The one-dimensional exponential model of Li₂²⁺

Four electrons on a continuous line repel by w(r) = exp(−r/3), in atomic units. Fixed nuclei of charges 3 and 3 at x = −3 and 3 attract each with v(x) = −3 exp(−|x + 3|/3) − 3 exp(−|x − 3|/3). E is the lowest singlet. Nuclear repulsion is not included.

Bounds, including those on v, orbital energies and Onsager's cost, are rounded outwards (lower ones down, upper ones up). Gaps and the percentage recovered come from the printed numbers.

Cutting the line at ±9 with Neumann conditions can only lower E, and v ≥ −0.461 outside. With one, two, three or four electrons out there, their repulsion dropped and the rest bounded as below, the energy is at least −7.055 − 0.461 = −7.516, −5.245 − 2 × 0.461 = −6.167, −2.713 − 3 × 0.461 = −4.096 or −4 × 0.461 = −1.844. So a lower bound for |x| < 9 holds on the whole line, up to −7.516.

At the nuclei, v(3) = −3 exp(−2) − 3 = −3.406. Inside the cuts, orbitals 1 to 6 have energies of at least −2.713, −2.698, −2.112, −1.864, −1.540, −1.256. Dropping w gives E ≥ −2 × 2.713 − 2 × 2.698 = −10.822.

Onsager: w is positive definite, so the four electrons with countercharges 1.6 and 1.6 at −3 and 3 have energy ≥ 0, self-terms included. In place of their repulsion, v becomes −1.4 exp(−|x + 3|/3) − 1.4 exp(−|x − 3|/3), at a cost of ½(4 + 1.6² + 1.6²)w(0) + 2.56w(6) ≤ 4.907. The new levels inside the cuts give E ≥ −2 × 1.207 − 2 × 1.165 − 4.907 = −9.651, recovering 54% of w's effect (about 2.15).

A preliminary trial state gives E ≤ −8.67. Bazley's inequality w ≥ P[P(w + c)⁻¹P]⁻¹P − c holds for any projection P and shift c > 0. If P keeps the orbital products with energy under the cutoff −8.67 + 6c, all others stay at or above −8.67, and a finite matrix gives the bound. Projected singly, the pairs in the orbitals (1,1,2,2), even or odd under exchange, would trade means for harmonic means:
pair | number | ⟨w⟩ | 1/⟨1/(w + 0.1)⟩ − 0.1
(1,1) even | 1 | 0.464 | 0.296
(1,2) odd | 3 | 0.464 − 0.291 ≈ 0.173 | 0.157
(1,2) even | 1 | 0.464 + 0.291 ≈ 0.755 | 0.718
(2,2) even | 1 | 0.465 | 0.286
First order is about −10.822 + 0.464 + 3 × 0.173 + 0.755 + 0.465 ≈ −8.619. The cutoff −8.07 keeps 80 singlets and gives −8.686. The best trial state's main configurations in the first eight orbitals have these uncertified weights.
orbitals | energy | in that matrix's lowest state | in the best trial state
(1,1,2,2) | −2 × 2.713 − 2 × 2.698 = −10.822 | 0.9431 | 0.9416
(1,1,2,4) | −2 × 2.713 − 2.698 − 1.864 = −9.988 | 0.0178 | 0.0174
(1,2,2,3) | −2.713 − 2 × 2.698 − 2.112 = −10.221 | 0.0173 | 0.0163
(1,2,2,5) | −2.713 − 2 × 2.698 − 1.540 = −9.649 | 0.0115 | 0.0120
(1,1,2,6) | −2 × 2.713 − 2.698 − 1.256 = −9.380 | 0.0051 | 0.0058
(1,2,3,4) | −2.713 − 2.698 − 2.112 − 1.864 = −9.387 | 0.0015 | 0.0017
(1,2,4,5) | −2.713 − 2.698 − 1.864 − 1.540 = −8.815 | 0.0006 | 0.0007
all others | – | 0.0031 | 0.0045

Rayleigh–Ritz with walls at ±9 gives upper bounds, and gaps are relative to w's effect, 2.15.
c | cutoff | Neumann states | lower | upper | gap | time
0.1 | −8.07 | 80 | −8.686 | −8.675 | 0.51% | 0.15 s
0.3 | −6.87 | 264 | −8.6807 | −8.6764 | 0.20% | 0.31 s
0.7 | −4.47 | 1410 | −8.6783 | −8.6769 | 0.065% | 1.9 s
At the fixed cutoff −6.87, c = 0.015 gives −8.6829, c = 0.15 gives −8.6815, c = 0.3 gives −8.6807 and c = 0.33 gives only the omitted states' −6.87 − 6 × 0.33 = −8.85. Altogether −8.6783 ≤ E ≤ −8.6769.

Moving the two nuclei gives:
distance | nuclear repulsion | that plus E
5 | 9w(5) = 1.6999 | [−7.4206, −7.4185]
5.5 | 9w(5.5) = 1.4389 | [−7.4427, −7.4405]
6 | 9w(6) = 1.21802 | [−7.4603, −7.4588]
6.5 | 9w(6.5) = 1.0310 | [−7.4782, −7.4739]
7.5 | 9w(7.5) = 0.7388 | [−7.5032, −7.4986]
The total falls at each step outwards.